22 free fermions in a polyomino of 14 squares

· · A B ·
C D E F G
· H I J ·
K L M N ·

A to N are unit squares. Spinless fermions fill the lowest 22 levels λₙ of the continuum −∇² in their union, which has hard walls. Bound each level and the total energy. Which level is sin πx sin πy?

Bounds are rounded outwards (lower ones down, upper ones up). Gaps and percentages come from the printed bounds.

With area 14, the Li–Yau bound on the sum is 2π×22²/14 ≥ 217.2. Cutting the region into rectangles, and freeing each side that isn't entirely wall, lowers every level. A rectangle's levels are π² times the sum of (half-waves/length)² along x and y:

piece | size | hard on | levels/π²
AB | 2×1 | left, right, top | (1/2)² + (1/2)² = 1/2; 1 + (1/2)² = 5/4; too high: (1/2)² + (3/2)² = 5/2
C, K | 1×1 | left, bottom, top | (1/2)² + 1 = 5/4; too high: (3/2)² + 1 = 13/4
DEFHIJLMN | 3×3 | bottom | 0 + (1/6)² = 1/36; (1/3)² + (1/6)² = 5/36; 0 + (1/2)² = 1/4; (1/3)² + (1/2)² = 13/36; (2/3)² + (1/6)² = 17/36; 0 + (5/6)² = 25/36; (2/3)² + (1/2)² = 25/36; (1/3)² + (5/6)² = 29/36; 1 + (1/6)² = 37/36; (2/3)² + (5/6)² = 41/36; 1 + (1/2)² = 5/4; 0 + (7/6)² = 49/36; (1/3)² + (7/6)² = 53/36; 1 + (5/6)² = 61/36; (2/3)² + (7/6)² = 65/36; (4/3)² + (1/6)² = 65/36; (4/3)² + (1/2)² = 73/36; too high: 0 + (3/2)² = 9/4
G | 1×1 | right, bottom, top | (1/2)² + 1 = 5/4; too high: (3/2)² + 1 = 13/4

Hard partitions raise every level:

piece | size | levels/π²
AB | 2×1 | (1/2)² + 1 = 5/4; 1 + 1 = 2; too high: (3/2)² + 1 = 13/4
C, G, K | 1×1 | 1 + 1 = 2; too high: 1 + 2² = 5
DEFHIJLMN | 3×3 | (1/3)² + (1/3)² = 2/9; (1/3)² + (2/3)² = 5/9; (2/3)² + (1/3)² = 5/9; (2/3)² + (2/3)² = 8/9; (1/3)² + 1 = 10/9; 1 + (1/3)² = 10/9; (2/3)² + 1 = 13/9; 1 + (2/3)² = 13/9; (1/3)² + (4/3)² = 17/9; (4/3)² + (1/3)² = 17/9; 1 + 1 = 2; (2/3)² + (4/3)² = 20/9; (4/3)² + (2/3)² = 20/9; 1 + (4/3)² = 25/9; (4/3)² + 1 = 25/9; (1/3)² + (5/3)² = 26/9; (5/3)² + (1/3)² = 26/9; too high: (2/3)² + (5/3)² = 29/9

Crouzeix–Raviart levels μₙ on triangles of diameter at most h give 1/λₙ ≤ 1/μₙ + (0.1893h)² (Liu). This proves λ₂₅ ≥ 28.9, which lets the Lehmann–Goerisch method turn 24 piecewise polynomial Ritz functions into lower bounds. Level by level, there are four lower bounds and two upper ones:

n | ≥ cut | ≥ enclosing 5×4 box | ≥ Liu | ≥ Lehmann | ≤ Ritz | ≤ partitioned
1 | 0.27 | 1.01 | 1.85 | 1.85789 | 1.85790 | 2.20
2 | 1.37 | 2.19 | 3.85 | 3.87292 | 3.87294 | 5.49
3 | 2.46 | 2.86 | 5.12 | 5.14499 | 5.14501 | 5.49
4 | 3.56 | 4.04 | 6.48 | 6.51237 | 6.51239 | 8.78
5 | 4.66 | 4.16 | 8.00 | 8.06043 | 8.06045 | 10.97
6 | 4.93 | 5.94 | 9.20 | 9.27939 | 9.27942 | 10.97
7 | 6.85 | 6.02 | 10.27 | 10.35070 | 10.35073 | 12.34
8 | 6.85 | 6.93 | 11.11 | 11.17933 | 11.17935 | 14.26
9 | 7.95 | 7.13 | 12.43 | 12.51610 | 12.51613 | 14.26
10 | 10.14 | 8.78 | 13.52 | 13.60829 | 13.60832 | 18.65
11 | 11.24 | 9.10 | 14.17 | 14.29114 | 14.29119 | 18.65
12 | 12.33 | 10.26 | 15.21 | 15.31003 | 15.31005 | 19.74
13 | 12.33 | 10.48 | 16.23 | 16.34182 | 16.34185 | 19.74
14 | 12.33 | 11.44 | 17.09 | 17.24228 | 17.24231 | 19.74
15 | 12.33 | 11.86 | 18.52 | 18.68972 | 18.68976 | 19.74
16 | 12.33 | 12.33 | 19.60 | 19.73920 | 19.73921 | 19.74
17 | 13.43 | 13.42 | 20.25 | 20.46012 | 20.46023 | 21.94
18 | 14.53 | 14.82 | 20.73 | 20.90619 | 20.90623 | 21.94
19 | 16.72 | 15.42 | 23.40 | 23.66283 | 23.66313 | 27.42
20 | 17.82 | 15.81 | 23.96 | 24.23869 | 24.23889 | 27.42
21 | 17.82 | 16.18 | 25.07 | 25.35454 | 25.35503 | 28.52
22 | 20.01 | 16.67 | 25.37 | 25.66615 | 25.66668 | 28.52

Below, bracketing sums the cut and partitioned columns, and the finer Liu row and the last row sum theirs. The other rows are separate runs. Rows with a polynomial degree use Lehmann–Goerisch and Ritz, on meshes that are plain or graded towards the re-entrant corners. Liu's totals are compared with the last upper bound.

method | size | total ≥ | total ≤ | gap/upper | time
bracketing | 5 and 5 pieces | 222 | 377 | 41% | –
Liu, h = 0.35 | 632 edges | 288.4 | – | 11% | 70 ms
Liu, h = 0.088 | 10592 edges | 321.4 | – | 0.89% | 1.6 s
degree 2 | 185 functions | no bound, as Ritz value 24 is 29.84 | 336.8 | – | 10 ms
degree 3 | 445 functions | 319.4 | 325.1 | 1.8% | 40 ms
degree 3, graded | 955 functions | 322.7 | 324.6 | 0.59% | 70 ms
degree 5, graded | 4201 functions | 324.2851 | 324.2872 | 0.00065% | 0.3 s

The function sin πx sin πy vanishes on every grid line, so 2π² = 19.739… is an exact level. Only the enclosure of λ₁₆ contains it, so it is that level, and simple. It has 14 nodal domains, where Courant's theorem allows 16.